A Delsarte–Yudin test of orthogonal simplices with 3, 4 and 6 vertices as a ground state of −ln r on S⁹

N = 13 classical particles lie on the unit sphere in ℝ¹⁰, and r is the chord between two. The energy E sums −ln r over all 78 pairs, and E₀ is its minimum. The candidate is the vertices of regular simplices of 3, 4 and 6 points, centred at 0 in mutually orthogonal subspaces.

Bounds are rounded outwards (lower ones down, upper ones up). Unlike other decimals, differences from a bound (also as percentages) use its printed value.

The simplices contain 3 pairs with inner product −1/2, 6 pairs with inner product −1/3 and 15 pairs with inner product −1/5, and the other 54 pairs are orthogonal.

With t = x·y = 1 − r²/2, a pair has f(t) = −½ ln(2 − 2t). The zonal polynomials of S⁹ are P₁ = t, P₂ = (10t² − 1)/9, P₃ = (4t³ − t)/3, … Decimals are calculated from unrounded values, and then rounded.
t | partners n (mean) | f | P₂ | P₃
−1/2 | 6/13 | −0.54930614 | 1/6 | 0
−1/3 | 12/13 | −0.49041463 | 1/81 | 5/81
−1/5 | 30/13 | −0.43773437 | −1/15 | 7/125
0 | 108/13 | −0.34657359 | −1/9 | 0
So E/N = ½ Σ n f = −2.2977997. The candidate's structure factors S_k = 1 + Σ n P_k are S₁ = 0, S₂ = 4/351, S₃ = 10409/8775, so it's a 1-design. Any configuration's S_k are sums of squares, and for h = Σ c_k P_k,
2E/N = 13c₀ − h(1) + Σ n (f − h) + Σ_(k≥1) c_k S_k.
A bound needs h ≤ f and c₁, c₂, … ≥ 0.

Interpolating f at its own −1/2, −1/2, −1/3, −1/3, −1/5, −1/5, 0, 0 gives Newton coefficients −0.54930614, 0.33333333, 0.12009464, 0.058864298, 0.035553947, 0.02317545, 0.018455952, 0.015301303, and h = −0.31806824 + 0.55003308 P₁ + 0.2812476 P₂ + 0.1701399 P₃ + 0.096712863 P₄ + 0.045930421 P₅ + 0.015984924 P₆ + 0.0034188848 P₇. It proves E₀/N ≥ −2.4902, and misses the candidate by (c₂S₂ + c₃S₃ + c₄S₄ + c₅S₅ + c₆S₆ + c₇S₇)/2 ≈ 0.192.

In an ideal 2-design, the 12 partners would have Σt = −1, Σt² = 3/10. Radau quadrature puts them at −1 and the root of 110t + 7, that is at −1, −0.0636, with weights 0.25, 11.75. Let h touch f nearby. The divided differences of f at −1, −1/15, −1/15 are
order 0: −0.69314718, −0.37884285, −0.37884285
order 1: 0.33675464, 0.46875
order 2: 0.1414236
Newton's products expand as
t + 1 = 1 + P₁
(t + 1)(t + 1/15) = 1/6 + (16/15) P₁ + (9/10) P₂
So h = −0.33282194 + 0.48760648 P₁ + 0.12728124 P₂. The slack f − h = (t + 1)(t + 1/15)² f⁽³⁾(ξ)/6 is nonnegative, like every derivative of f. Hence E₀/N ≥ (13c₀ − h(1))/2 ≈ (13 × (−0.33282194) − 0.28206578)/2, and
−2.30438 ≤ E₀/N ≤ −2.29779.

These bounds differ by 0.00659, which is 1.7% of the 0.394 saved over random positions. Of the slack, 21.4% comes from t = −1/2, 23.7% from t = −1/3, 19.2% from t = −1/5, 24.7% from t = 0 and 11.0% from S₂. The candidate is not a ground state: numerical descent reaches a verified E/N ≤ −2.29804, which is below the candidate's E/N by 0.00024, or 3.6% of the gap. So −2.30438 ≤ E₀/N ≤ −2.29804.

Lower degrees give −2.320 (degree 1, contacts at −0.083).